Inner projections for two electrons on a sphere around a magnetic monopole

Two electrons on a sphere that is pierced evenly by six flux quanta have H = ½(π₁² + π₂²) + V, with V = 30/r along the chord r, for unit radius. For a radius of 30 bohr the energy is E/900 hartree. The π are kinetic momenta, every Landau level is kept, and there is no Zeeman term. E is the lowest level with total angular momentum 0, whose states are spatially symmetric.

Bounds are rounded outwards (lower ones down, upper ones up). Gaps come from the printed numbers.

Write the state as f(r) times the free state in the lowest Landau level. On f, H = 3 + K + V, and means ⟨…⟩ have the weight r¹³ on [0, 2]. Here Krᵏ = ¼k(k + 14) rᵏ − k(k + 12) rᵏ⁻², so Kr = −13/r + (15/4)r and Kr² = −28 + 8r². Its levels are 0, 8, 18, 30, … ⟨Krᵏ⟩ = 0 and ⟨r⟩ = 28/15 give ⟨r⁻¹⟩ = 7/13, ⟨r²⟩ = 7/2, ⟨r³⟩ = 112/17, ⟨r⁴⟩ = 112/9 and ⟨r⁵⟩ = 448/19.

Schwarz's inequality gives V ≥ |g⟩⟨g|/⟨g²/V⟩ for any g. Choosing g = (K − ε)f makes this weaker repulsion solvable: it lifts as many of K's levels above ε as the quadratic form G = ⟨fg⟩ + ⟨g²/V⟩ has negative directions. Try f = 1 + (30/13)r, with Kf = −30/r + (225/26)r and 1/V = r/30:
⟨f²⟩ = ⟨1 + (60/13)r + (900/169)r²⟩ = 1 + 112/13 + 3150/169 = 4775/169
⟨f Kf⟩ = ⟨−30/r − 900/13 + (225/26)r + (3375/169)r²⟩ = −210/13 − 900/13 + 210/13 + 23625/338 = 225/338
⟨rf²⟩ = ⟨r + (60/13)r² + (900/169)r³⟩ = 28/15 + 210/13 + 100800/2873 = 2288594/43095
⟨rf Kf⟩ = ⟨−30 − (900/13)r + (225/26)r² + (3375/169)r³⟩ = −30 − 1680/13 + 1575/52 + 378000/2873 = 30195/11492
⟨r(Kf)²⟩ = ⟨900/r − (6750/13)r + (50625/676)r³⟩ = 6300/13 − 12600/13 + 1417500/2873 = 25200/2873.
So G ≈ 0.958058 − 28.4296ε + 1.77019ε², negative from 0.034 to 16.026. K's next level is 8, so this proves only E − 3 ≥ 8. This f has the exact cusp, so (K + V)f = 900/13 + (225/26)r, with mean 16.05079 and variance 0.445. Temple's bound would need a mean below the free level 8.

At ε = 16.006, two levels must be lifted:
f = 1 + 0.36r − 0.47r²
g = −4.68/r − 2.846 − 4.41216r + 3.76282r²
⟨fg⟩ ≈ −0.2229
⟨g²/V⟩ ≈ 0.1019;
f = 1 − 0.95r + 1.4r²
g = 12.35/r − 55.206 + 11.6432r − 11.2084r²
⟨fg⟩ ≈ ⟨12.35/r − 66.9385 + 81.3789r − 99.55784r² + 26.94846r³ − 15.69176r⁴⟩ ≈ −274.5661
⟨g²/V⟩ ≈ ⟨5.084083/r − 45.45294 + 111.1763r − 52.07988r² + 45.7702r³ − 8.70011r⁴ + 4.187608r⁵⟩ ≈ 274.5504.
G ≈ [[−0.1210, 0.000425], [0.000425, −0.0157]] is negative definite, so E − 3 ≥ 16.006. Bazley's projection on 1, 2, 4 and 8 of K's eigenfunctions gives 8.000, 16.006902, 16.006913690 and 16.006913724.

Building f from the first n of 1, r, r², …, with Rayleigh–Ritz in the same, encloses E − 3. Gaps are relative to V's shift of this level, about 16.0.
n | lower | upper | gap | time
2 | 16.0067 | 16.0088 | 0.013% | 9 ms
3 | 16.0069104 | 16.0069196 | 5.8×10⁻⁵% | 10 ms
4 | 16.0069137224 | 16.0069137268 | 2.8×10⁻⁸% | 10 ms
So, with Bazley's lower bound, 19.006913724 ≤ E ≤ 19.0069137268.